Two-sided bounds on the π ionization energies of allopurinol

Allopurinol, C₅H₄N₄O, has the SMILES O=c1[nH]cnc2[nH]ncc12, whose order numbers its heavy atoms. It is held planar, with these (y, z) in Å: O1 (−2.17, −1.61), C2 (−1.06, −1.09), N3 (0.12, −1.90), C4 (1.40, −1.44), N5 (1.75, −0.19), C6 (0.67, 0.65), N7 (0.71, 2.00), N8 (−0.54, 2.56), C9 (−1.38, 1.54), C10 (−0.69, 0.30). Hydrogens lie on the outer bisectors, with N–H = 1.01 Å and C–H = 1.09 Å. Ĥ is the Coulomb Hamiltonian of 8 of its 12 valence π electrons (62 electrons in all are frozen) in 8 orbitals: π₃² π₄² π₅² π₆² of Hartree–Fock (RHF) in 6-31G, and the 4 virtual π combinations closest to the STO-3G space. Its rounded integrals define a finite-basis problem, not the continuum one. Energies are in eV, with totals counted from E(RHF) = −484.090 Eh. The Fock levels are π₃ −14.65 (30% on O1), π₄ −12.15 (34% on N3), π₅ −10.79 (36% on N7), π₆ −9.27 (24% on N8), π₇ 4.17 (40% on C4), π₈ 4.96 (39% on C2), π₉ 7.22 (28% on C9) and π₁₀ 10.83 (28% on C10). Percentages are uncertified weights of orbitals on atoms and, below, of vectors in excitations i → a of the RHF determinant (only the largest are listed).

ψ is the lowest of 1764 ¹A′ states (in Cs). Bound the vertical ionization energies I₁ ≤ I₂ ≤ …, counted within each symmetry, to ²A″ states of C₅H₄N₄O⁺ in the same orbitals, with trial spaces of up to n + 1 holes and n particles (1h, 2h1p, …) and sharp floors under higher levels. Bounds are rounded outwards. Widths are taken from the printed bounds; other table entries, intermediate steps and diagnostics use unrounded values.

As exceptions, the intervals for I + ε and comparisons between bounds come from the printed numbers. In the tables, the Ritz value θ₁ is an upper bound, and so is rounded up.

A converged Temple bound fixes ψ's energy at −1.8915. Counted from there, Ritz values θ_j are upper bounds on I_j. Let W be the Gram matrix of their residuals, with W₁₁ = σ₁². Let β_m be level m + 1, rounded down after an untimed diagonalization and proved by a Cholesky factorization, so that I_(m+1) ≥ β_m. If θ_m < β_m, the eigenvalues of the m×m matrix θ_j δ_jk − W_jk/√((β_m − θ_j)(β_m − θ_k)) are lower bounds on I₁ to I_m (Lehmann; Temple for m = 1).

²A″ has 2352 states, beginning with 87% π₆ hole, 86% π₅ hole, 81% π₄ hole and 69% π₃ hole, and β₁ = 10.51, β₂ = 11.56 and β₃ = 13.40. The bare π₆ hole has θ = 9.273 + 1.891, and 26% of its variance is from 2h1p terms; its largest part is 6.1% π₃² π₆ → π₈². At 3h2p, θ₁ = 9.222, θ₂ = 10.641, W₁₁ = 4.543, W₂₂ = 4.723 and |W₁₂| = 0.4069. Temple gives I₁ ≥ 9.222 − 4.543/(10.51 − 9.222) ≈ 5.69. For m = 2 the diagonal is 9.222 − 4.543/2.338 = 7.28 and 10.641 − 4.723/0.919 = 5.50, and the coupling 0.4069/√(2.338×0.919) = 0.278, so I₁ ≥ 5.45 and I₂ ≥ 7.32.
space | size | ms | θ₁ | σ₁ | I₁ ≥ (m = 1) | I₁ ≥ (m = 2) | I₁ ≥ (m = 3) | I₂ without β₁ | I₃ without β₂
1h | 4 | 8 | 11.17 | 6.42 | – | – | – | ≤ 12.69 | ≤ 14.05
2h1p | 68 | 5 | 10.38 | 5.60 | −216 | – | −101 | [−10.83, 11.94] | [0.07, 13.10]
3h2p | 412 | 11 | 9.23 | 2.13 | 5.69 | 5.45 | 7.80 | [8.44, 10.65] | [8.95, 11.75]
4h3p | 1176 | 130 | 9.14 | 1.33 | 7.84 | 8.24 | 8.71 | [9.73, 10.57] | [10.28, 11.63]
5h4p | 1940 | 560 | 9.104 | 0.329 | 9.026 | 9.059 | 9.077 | [10.478, 10.514] | [11.481, 11.572]
6h5p | 2284 | 920 | 9.1017 | 0.141 | 9.0875 | 9.0935 | 9.0970 | [10.501, 10.513] | [11.549, 11.569]
At 4h3p, m = 3 is 3.0 times as tight as Temple.

The best bounds, including those from β, compare with Koopmans' theorem (ε is the Fock level, as rounded) as follows, for the distinct tabulated levels enclosed to within 2 eV:
state | largest part | I | width/I | Koopmans' −ε | I + ε
1 ²A″ | 87% π₆ hole | [9.0970, 9.1017] | 0.052% | 9.27 | [−0.1730, −0.1683]
2 ²A″ | 86% π₅ hole | [10.51, 10.513] | 0.029% | 10.79 | [−0.280, −0.277]
3 ²A″ | 81% π₄ hole | [11.56, 11.569] | 0.078% | 12.15 | [−0.590, −0.581]